Effective mass along ∇x from the ground state's density, in a hexagonal lattice with space group P31m

In the infinite continuum, H = −∇² + (∇²√ρ)/√ρ has ground state √ρ, where

ρ = 1 + 0.2 C₁ − 0.06 C₂
C₁ = [cos x + cos y + cos(x − y)] cos z
C₂ = sin(2x − y + z) − sin(x − 2y − z) − sin(x + y − z)

The coordinates are the phases of the reciprocal basis vectors, in which ∇² = ∂x² + ∂x∂y + ∂y² + 0.5∂z². For small k along ∇x the lowest band is φ|k|². Bound φ = m/m*, which is also a mean-field condensate's superfluid fraction at this density.

Bounds are rounded outwards (lower ones down, upper ones up). Percentages come from the printed numbers.

For periodic u, the state √ρ exp(iκ(x + u)) has energy κ²J, where J = ⟨ρ|∇(x + u)|²⟩ is a mean over the cell. The best u is exact to order κ², so φ = min J. Subdividing the cell proves 0.37 ≤ ρ ≤ 1.63, so φ ≥ 0.37. By Cauchy–Schwarz, any conserved current also gives a lower bound. A uniform one gives φ ≥ 1/⟨1/ρ⟩ ≥ 0.96. At fixed x, ρ averages to 1, so no u(x) improves on φ ≤ 1.

Any u has a residual r = ∇·ρ∇(x + u), and correcting it would lower J by exactly ⟨r (−∇·ρ∇)⁻¹ r⟩. Replacing ρ there by its extremes puts the minimum between J − R/0.37 and J − R/1.63, where R = ⟨r (−∇²)⁻¹ r⟩. These 34 waves are needed, with −∇²f = tf:

wave | t | mean square
f₁ = sin x cos z | 1.5 | 1/4
f₂ = sin(y − z) + sin(x − y + z) | 1.5 | 1
f₃ = sin(y + z) + sin(x − y − z) | 1.5 | 1
f₄ = cos(2x − y + z) − cos(x + y − z) | 3.5 | 1
f₅ = sin x | 1 | 1/2
f₆ = cos y − cos(x − y) | 1 | 1
f₇ = sin y + sin(x − y) | 1 | 1
f₈ = sin(2x − y) + sin(x + y) | 3 | 1
f₉ = sin x sin 2z | 3 | 1/4
f₁₀ = sin x cos 2z | 3 | 1/4
f₁₁ = cos(y − 2z) − cos(x − y + 2z) | 3 | 1
f₁₂ = sin(y − 2z) + sin(x − y + 2z) | 3 | 1
f₁₃ = cos(y + 2z) − cos(x − y − 2z) | 3 | 1
f₁₄ = sin(y + 2z) + sin(x − y − 2z) | 3 | 1
f₁₅ = sin 2x | 4 | 1/2
f₁₆ = cos 2y − cos(2x − 2y) | 4 | 1
f₁₇ = sin 2y + sin(2x − 2y) | 4 | 1
f₁₈ = sin(2x − y + 2z) + sin(x + y − 2z) | 5 | 1
f₁₉ = sin(2x − y − 2z) + sin(x + y + 2z) | 5 | 1
f₂₀ = sin 2x sin 2z | 6 | 1/4
f₂₁ = sin 2x cos 2z | 6 | 1/4
f₂₂ = cos(2y − 2z) − cos(2x − 2y + 2z) | 6 | 1
f₂₃ = sin(2y − 2z) + sin(2x − 2y + 2z) | 6 | 1
f₂₄ = cos(2y + 2z) − cos(2x − 2y − 2z) | 6 | 1
f₂₅ = sin(2y + 2z) + sin(2x − 2y − 2z) | 6 | 1
f₂₆ = cos(3x − y) − cos(2x + y) | 7 | 1
f₂₇ = cos(3x − 2y) − cos(x + 2y) | 7 | 1
f₂₈ = cos(2x − 3y) − cos(x − 3y) | 7 | 1
f₂₉ = sin 3x | 9 | 1/2
f₃₀ = cos(3x − y + 2z) − cos(2x + y − 2z) | 9 | 1
f₃₁ = cos(3x − 2y + 2z) − cos(x + 2y − 2z) | 9 | 1
f₃₂ = sin 3y + sin(3x − 3y) | 9 | 1
f₃₃ = cos(2x − 3y − 2z) − cos(x − 3y − 2z) | 9 | 1
f₃₄ = sin(4x − 2y + 2z) + sin(2x + 2y − 2z) | 14 | 1

∇x·∇C₁ = −f₁ − 0.25 f₂ − 0.25 f₃ and ∇x·∇C₂ = 1.5 f₄. So u = 0 has r = −0.2 f₁ − 0.05 f₂ − 0.05 f₃ − 0.09 f₄ and R = 0.2²×(1/4)/1.5 + 0.05²×1/1.5 + 0.05²×1/1.5 + 0.09²×1/3.5 ≈ 0.01231, giving 0.966 ≤ φ ≤ 0.993. Next vary u in f₁, f₂, f₃ and f₄.

−∇·(C₁∇f₁) = (1/8) f₇ + (3/8) f₈ + (3/16) f₁₂ + (3/16) f₁₄ + (1/2) f₁₅ + (5/16) f₁₈ + (5/16) f₁₉ + (3/4) f₂₁
−∇·(C₂∇f₁) = (1/8) f₆ − (1/8) f₁₁ − (1/4) f₁₆ − (1/2) f₂₄ − (5/8) f₂₆ − (7/8) f₃₀
−∇·(C₁∇f₂) = (1/4) f₅ − (1/8) f₇ + (3/8) f₈ + (3/4) f₁₀ − (3/8) f₁₂ + (1/2) f₁₇ + (5/8) f₁₈ + (3/4) f₂₃
−∇·(C₂∇f₂) = −(1/4) f₁₃ − f₂₂ + (5/4) f₂₈ − (7/4) f₃₁
−∇·(C₁∇f₃) = (1/4) f₅ − (1/8) f₇ + (3/8) f₈ + (3/4) f₁₀ − (3/8) f₁₄ + (1/2) f₁₇ + (5/8) f₁₉ + (3/4) f₂₅
−∇·(C₂∇f₃) = (1/4) f₆ − (1/2) f₉ − (1/2) f₁₆ + 2 f₂₀ − (5/4) f₂₇ + (7/4) f₃₃
−∇·(C₁∇f₄) = −(3/8) f₆ − (5/4) f₉ − (5/8) f₁₁ − (3/4) f₁₆ − 2 f₂₀ − f₂₂ + (9/8) f₂₆ + (9/8) f₂₇ + (11/8) f₃₀ + (11/8) f₃₁
−∇·(C₂∇f₄) = (5/4) f₁₉ − (9/2) f₂₉ − (9/4) f₃₂ + (7/2) f₃₄

With coefficients c₁, c₂, c₃ and c₄, J = 1 + 0.1 c₁ + 0.1 c₂ + 0.1 c₃ + 0.18 c₄ + 0.375 c₁² + 1.5 c₂² + 1.5 c₃² + 3.5 c₄². Near its minimum, u = −0.13 f₁ − 0.03 f₂ − 0.03 f₃ − 0.03 f₄ has J ≈ 0.987788 and
r = −0.005 f₁ − 0.005 f₂ − 0.005 f₃ + 0.015 f₄ + 0.003 f₅ − 0.003675 f₆ + 0.00175 f₇ + 0.01425 f₈ − 0.0066 f₉ + 0.009 f₁₀ − 0.002775 f₁₁ + 0.002625 f₁₂ + 0.00045 f₁₃ + 0.002625 f₁₄ + 0.013 f₁₅ − 0.00165 f₁₆ + 0.006 f₁₇ + 0.011875 f₁₈ + 0.009625 f₁₉ − 0.0156 f₂₀ + 0.0195 f₂₁ − 0.0042 f₂₂ + 0.0045 f₂₃ + 0.0039 f₂₄ + 0.0045 f₂₅ + 0.011625 f₂₆ + 0.009 f₂₇ − 0.00225 f₂₈ + 0.0081 f₂₉ + 0.015075 f₃₀ + 0.0114 f₃₁ + 0.00405 f₃₂ − 0.00315 f₃₃ − 0.0063 f₃₄.
Then R ≈ 0.000405 (its largest parts being 17% from f₈, 16% from f₄ and 7.0% from f₁₈), so 0.98669 ≤ φ ≤ 0.98754. The best u has the symmetry of ∇x·∇ρ, and all such waves up to a cutoff give:

symmetrized waves in u | J ≤ | φ ≥ | φ ≤ | width/(1 − φ) | time
21 with t ≤ 3.5 | 0.98758 | 0.98702 | 0.98745 | 3.4% | 6 ms
52 with t ≤ 7 | 0.98741 | 0.98726 | 0.98738 | 0.95% | 1 ms
123 with t ≤ 11.5 | 0.987357 | 0.987340 | 0.987353 | 0.10% | 6 ms
276 with t ≤ 19.5 | 0.98734982 | 0.98734897 | 0.98734963 | 0.0052% | 9 ms

So 1.01281245 ≤ m*/m ≤ 1.01281313. Second order in ρ − 1 gives 1 − 0.01231, which is provably too high, by about 2.7% of 1 − φ. Along ∇z, φ lies in [0.9889, 0.9890], so that direction is lighter.

Changing the modulation gives:

ρ | second order | certified φ
1 + 0.1 C₁ − 0.03 C₂ | 0.9969 | [0.9969, 0.9970]
1 − 0.06 C₂ | 0.9977 | [0.9976, 0.9977]
1 + 0.2 C₁ | 0.9900 | [0.9897, 0.9898]